The three lowest ¹P° levels of Be²⁺, with the nucleus screened at κ = 0.06

Two electrons move in continuous space around a fixed nucleus of charge 4. In atomic units,
H = p₁²/2 + p₂²/2 − 4exp(−0.06r₁)/r₁ − 4exp(−0.06r₂)/r₂ + 1/r₁₂.
The ¹P° sector has L = 1, odd parity and symmetry in the positions of 1 and 2. Its continuum starts at E∞, the screened 1s energy of Be³⁺. Enclose its lowest levels E₁ ≤ E₂ ≤ E₃, relative to the binding energies Bₖ = E∞ − Eₖ, taking the bound on E₄ from a homotopy.

Bounds and the final ranges are rounded outwards (lower ends down, upper ends up), but Ritz values along the path to the nearest. Gaps, shortfalls and margins come from the printed numbers, unless stated otherwise.

The start. Dropping 1/r₁₂ leaves H(0), two electrons in −4exp(−0.06r)/r. Counting nodes in interval arithmetic gives −7.76267355 ≤ E∞ ≤ −7.76267354. Every other orbital lies above −1.8, and twice that exceeds E∞, so below E∞ one electron stays in 1s. Screening raises a level by between 0 and 0.24:
orbital | Coulomb | screened ≥ | Coulomb + 0.24
2p | −2.000000 | −1.768750 | −1.760000
3p | −0.888889 | −0.669972 | −0.648889
4p | −0.500000 | −0.297010 | −0.260000
5p | −0.320000 | −0.135613 | −0.080000
6p | −0.222222 | −0.058281 | 0.017778
7p | −0.163265 | −0.020843 | 0.076735
8p | −0.125000 | −0.004512 | 0.115000
Adding E∞, the lowest ¹P° levels of H(0) are at least −9.53143 (1s2p), −8.43265 (1s3p), −8.05969 (1s4p), −7.89829 (1s5p), −7.82096 (1s6p), −7.78352 (1s7p) and −7.76719 (1s8p).

The homotopy. H(t) = H(0) + t/r₁₂ increases with t, so a lower bound on a level holds for all later t. Each step picks a t at which level j is still under the known bound ρ on level j + 1, and bounds level j by Temple's inequality, Eⱼ ≥ ⟨H⟩ − σ²/(ρ − ⟨H⟩), for a function of 147 terms with variance σ². It starts from H(0)'s level 7, and rounds each bound down:
t | known | ⟨H(t)⟩ | σ² | new
0.28 | E₇ ≥ −7.76719 | −7.767935 | 4.80e-7 | E₆ ≥ −7.76858
0.61 | E₆ ≥ −7.76858 | −7.770279 | 3.12e-6 | E₅ ≥ −7.77212
0.99 | E₅ ≥ −7.77212 | −7.775310 | 1.031e-5 | E₄ ≥ −7.77855
So the index falls from 7 to 4, and that level's Ritz value at t = 1 is −7.77434.

The lowest Ritz values along the path, in the homotopy's space of 147 terms, with – for those above E∞:
t | E₁ | E₂ | E₃ | E₄ | E₅
0 | −9.53142 | −8.43264 | −8.05968 | −7.89828 | −7.82095
0.25 | −9.28187 | −8.32445 | −8.00069 | −7.86252 | −7.79834
0.5 | −9.05140 | −8.22404 | −7.94615 | −7.82985 | −7.77825
0.75 | −8.83938 | −8.13139 | −7.89613 | −7.80039 | –
1 | −8.64518 | −8.04650 | −7.85071 | −7.77434 | –

Temple and Lehmann. Take the bound on E₄ as ρ = −7.77855. No level lies between E₃ and ρ, so (H − E₃)(H + 7.77855) ≥ 0. Any ψ with ⟨H⟩ < −7.77855 and variance σ² then gives E₃ ≥ ⟨H⟩ − σ²/(−7.77855 − ⟨H⟩). Temple's bound uses the third Rayleigh–Ritz function, and Lehmann's the function that maximizes the right-hand side, among
ψ = [w₂P(Ω) + w₁P(Ω − 2)] exp(−4r₁ − 0.58r₂) + w₂P(Ω − 2) exp(−6r₁ − 6r₂) + (1 ↔ 2),
where wⱼ = xⱼ + iyⱼ, and each P(n) is any polynomial of degree n in r₁, r₂, r₁₂ (absent for n < 0). The table gives the Ritz upper bound, that function's variance, the two lower bounds, and the gap from Lehmann to Ritz.
Ω | terms | Ritz | σ² | Temple | Lehmann | gap/B₃ | seconds
1 | 4 | −0.042 | 22.1 | – | – | – | 0.03
2 | 12 | −7.838 | 0.0108 | −8.02 | −7.893 | 0.63 | 0.1
3 | 28 | −7.847 | 0.0135 | −8.05 | −7.872 | 0.28 | 0.2
4 | 55 | −7.8503 | 0.00548 | −7.927 | −7.8594 | 0.10 | 0.6
5 | 96 | −7.8506 | 0.00142 | −7.871 | −7.8554 | 0.055 | 1
6 | 154 | −7.8507 | 3.20e-4 | −7.8552 | −7.8521 | 0.016 | 3
Up to Ω = 1 the Ritz value exceeds −7.77855, so no lower bound is given. Interval arithmetic certifies −7.8521 ≤ E₃ ≤ −7.8507, and the upper bound gives the scale B₃ ≈ 0.0880.

A certificate of 10 terms:
ψ = (1 + 0.03r₁₂ − 0.33r₂² − 0.014r₂r₁₂ + 0.054r₂³ + 0.00045r₁₂³) w₂ exp(−4r₁ − 0.58r₂) + (−0.029r₂ + 0.03r₁₂) w₁ exp(−4r₁ − 0.58r₂) + (2.7r₁ + 2.7r₁₂) w₂ exp(−6r₁ − 6r₂) + (1 ↔ 2)
has ⟨H⟩ ≈ −7.8247 and σ² ≈ 0.00219. Subtracting 0.00219/0.04615 gives E₃ ≥ −7.873, which is 0.25 B₃ short of the upper bound. Refitting without each term in turn, with unrounded coefficients, multiplies the shortfall by 2.3, 1.0, 4.1, 1.0, 6.1, 1.0, 1.0, 1.0, 1.0, 1.1.

Where the slack in E₃ is. By quadrature, each range of the larger distance holds these shares of the Ritz function's probability and variance:
max(r₁, r₂) | probability at Ω = 5 | σ² at Ω = 2 | σ² at Ω = 5
below 0.1 | < 0.1% | 1.5% | 8.5%
0.1 to 1 | 1.8% | 81.0% | 70.9%
1 to 8 | 39.2% | 15.9% | 17.3%
8 to 20 | 59.0% | 1.6% | 3.0%
above 20 | < 0.1% | < 0.1% | 0.3%

Level 2. The lower bound on E₃, rounded down, now serves as ρ = −7.853, with
ψ = [w₂P(Ω) + w₁P(Ω − 2)] exp(−4r₁ − 1.3r₂) + w₂P(Ω − 2) exp(−6r₁ − 6r₂) + (1 ↔ 2).
Ω | terms | Ritz | σ² | Temple | Lehmann | gap/B₂ | seconds
1 | 4 | −7.9344 | 0.297 | −11.6 | −8.70 | 2.7 | 0.04
2 | 12 | −8.0367 | 0.0488 | −8.31 | −8.17 | 0.47 | 0.2
3 | 28 | −8.0455 | 0.0129 | −8.113 | −8.069 | 0.083 | 0.3
4 | 55 | −8.0464 | 0.00140 | −8.0537 | −8.0496 | 0.011 | 0.6
5 | 96 | −8.04649 | 2.01e-4 | −8.0476 | −8.04688 | 0.0014 | 2
6 | 154 | −8.046502 | 1.53e-5 | −8.046582 | −8.046538 | 1.3e-4 | 5
So −8.046538 ≤ E₂ ≤ −8.046502, and the upper bound gives the scale B₂ ≈ 0.2838.

A certificate of 9 terms:
ψ = (1 − 0.3r₂ + 0.19r₁₂ − 0.053r₁r₂ + 0.055r₁r₁₂ − 0.072r₁₂² − 0.069r₂³ + 0.011r₂r₁₂²) w₂ exp(−4r₁ − 1.3r₂) + (0.64r₁₂) w₂ exp(−6r₁ − 6r₂) + (1 ↔ 2)
has ⟨H⟩ ≈ −8.0448 and σ² ≈ 0.00959. Subtracting 0.00959/0.1918 gives E₂ ≥ −8.095, which is 0.17 B₂ short of the upper bound. Refitted without each term in turn, the shortfall grows by factors of 4.2, 1.5, 1.8, 1.1, 1.2, 1.6, 13, 1.3, 1.2.

Uncertified moments of three trial functions for E₂, where a cusp is the mean logarithmic slope of ψ at contact:
function | Ritz, Ω = 2 | Lehmann, Ω = 2 | Ritz, Ω = 6
⟨r₁⟩ = ⟨r₂⟩ | 2.111 | 2.111 | 2.343
⟨r₁₂⟩ | 3.868 | 3.867 | 4.329
⟨1/r₁₂⟩ | 0.3598 | 0.3476 | 0.3241
cusp in r₁ (Kato's value: −4) | −4.015 | −4.004 | −4.000

Level 1. The lower bound on E₂, rounded down, now serves as ρ = −8.047, with
ψ = [w₂P(Ω) + w₁P(Ω − 2)] exp(−4r₁ − 2.5r₂) + w₂P(Ω − 2) exp(−6r₁ − 6r₂) + (1 ↔ 2).
Ω | terms | Ritz | σ² | Temple | Lehmann | gap/B₁ | seconds
0 | 1 | −8.0967 | 2.67 | −62 | −62 | 61 | 0.02
1 | 4 | −8.5620 | 0.468 | −9.48 | −9.04 | 0.54 | 0.04
2 | 12 | −8.6355 | 0.121 | −8.85 | −8.662 | 0.030 | 0.1
3 | 28 | −8.6442 | 0.0194 | −8.677 | −8.6471 | 0.0033 | 0.3
4 | 55 | −8.64512 | 0.00197 | −8.6485 | −8.64538 | 2.9e-4 | 0.5
5 | 96 | −8.645184 | 1.714e-4 | −8.64548 | −8.645211 | 3.1e-5 | 2
6 | 154 | −8.6451885 | 1.21e-5 | −8.645209 | −8.6451910 | 2.8e-6 | 3
At Ω = 2, by the unrounded values, Lehmann gives up about 0.011 in ⟨H⟩ to cut σ² from 0.121 to 0.0212. So −8.6451910 ≤ E₁ ≤ −8.6451885, and the upper bound gives the scale B₁ ≈ 0.8825.

A certificate of 8 terms:
ψ = (1 + 1.1r₂ + 0.49r₁₂ − 0.35r₁r₂ + 0.34r₁r₁₂ − 0.22r₁₂² + 0.62r₂³ + 0.043r₁₂³) w₂ exp(−4r₁ − 2.5r₂) + (1 ↔ 2)
has ⟨H⟩ ≈ −8.6422 and σ² ≈ 0.0101. Subtracting 0.0101/0.5952 gives E₁ ≥ −8.660, which is 0.017 B₁ short of the upper bound. Refitted without each term in turn, the shortfall grows by factors of 26, 9.7, 4.3, 2.2, 2.2, 1.7, 20, 1.2.

What mattered for E₁. With the space at Ω = 5 restricted in one way at a time, the unrounded bounds lie this far from the unrounded Ritz value at Ω = 6, in units of B₁:
restriction | terms | Ritz above | Lehmann below
full space | 96 | 4.4e-6 | 2.5e-5
without exp(−6r₁ − 6r₂) | 76 | 1.7e-5 | 1.5e-4
no r₁₂ in P | 41 | 0.0050 | 0.091
even powers of r₁₂ in P | 60 | 6.0e-4 | 0.059
P linear in r₁₂ | 68 | 1.2e-4 | 0.011
P quadratic in r₁₂ | 84 | 8.4e-6 | 7.2e-4
only the factor w₂ | 76 | 7.5e-6 | 3.2e-5

What the starting level buys:
start at t = 0 | steps in t | E₄ ≥ | margin over E₃'s upper bound, in B₃
E₄ ≥ −7.89829 | none | −7.89829 | too low
E₅ ≥ −7.82096 | 0.55 | −7.82621 | 0.28
E₆ ≥ −7.78352 | 0.41, 0.85 | −7.79275 | 0.66
E₇ ≥ −7.76719 | 0.28, 0.61, 0.99 | −7.77855 | 0.82

What follows. One unit of energy is about 27.211 eV, and the approximate values come from the lower ends. The last 2 columns show how far each lower bound falls short of the best upper one, divided by that level's scale.
k | Bₖ | ≈ Bₖ in eV | H(0) | Lehmann
1 | 0.8825149 to 0.8825175 | 24.0 | 1.0 | 2.8e-6
2 | 0.283828 to 0.283865 | 7.72 | 1.4 | 1.3e-4
3 | 0.0880 to 0.0895 | 2.39 | 2.4 | 0.016
The fourth ¹P° level is bound by at most 0.016.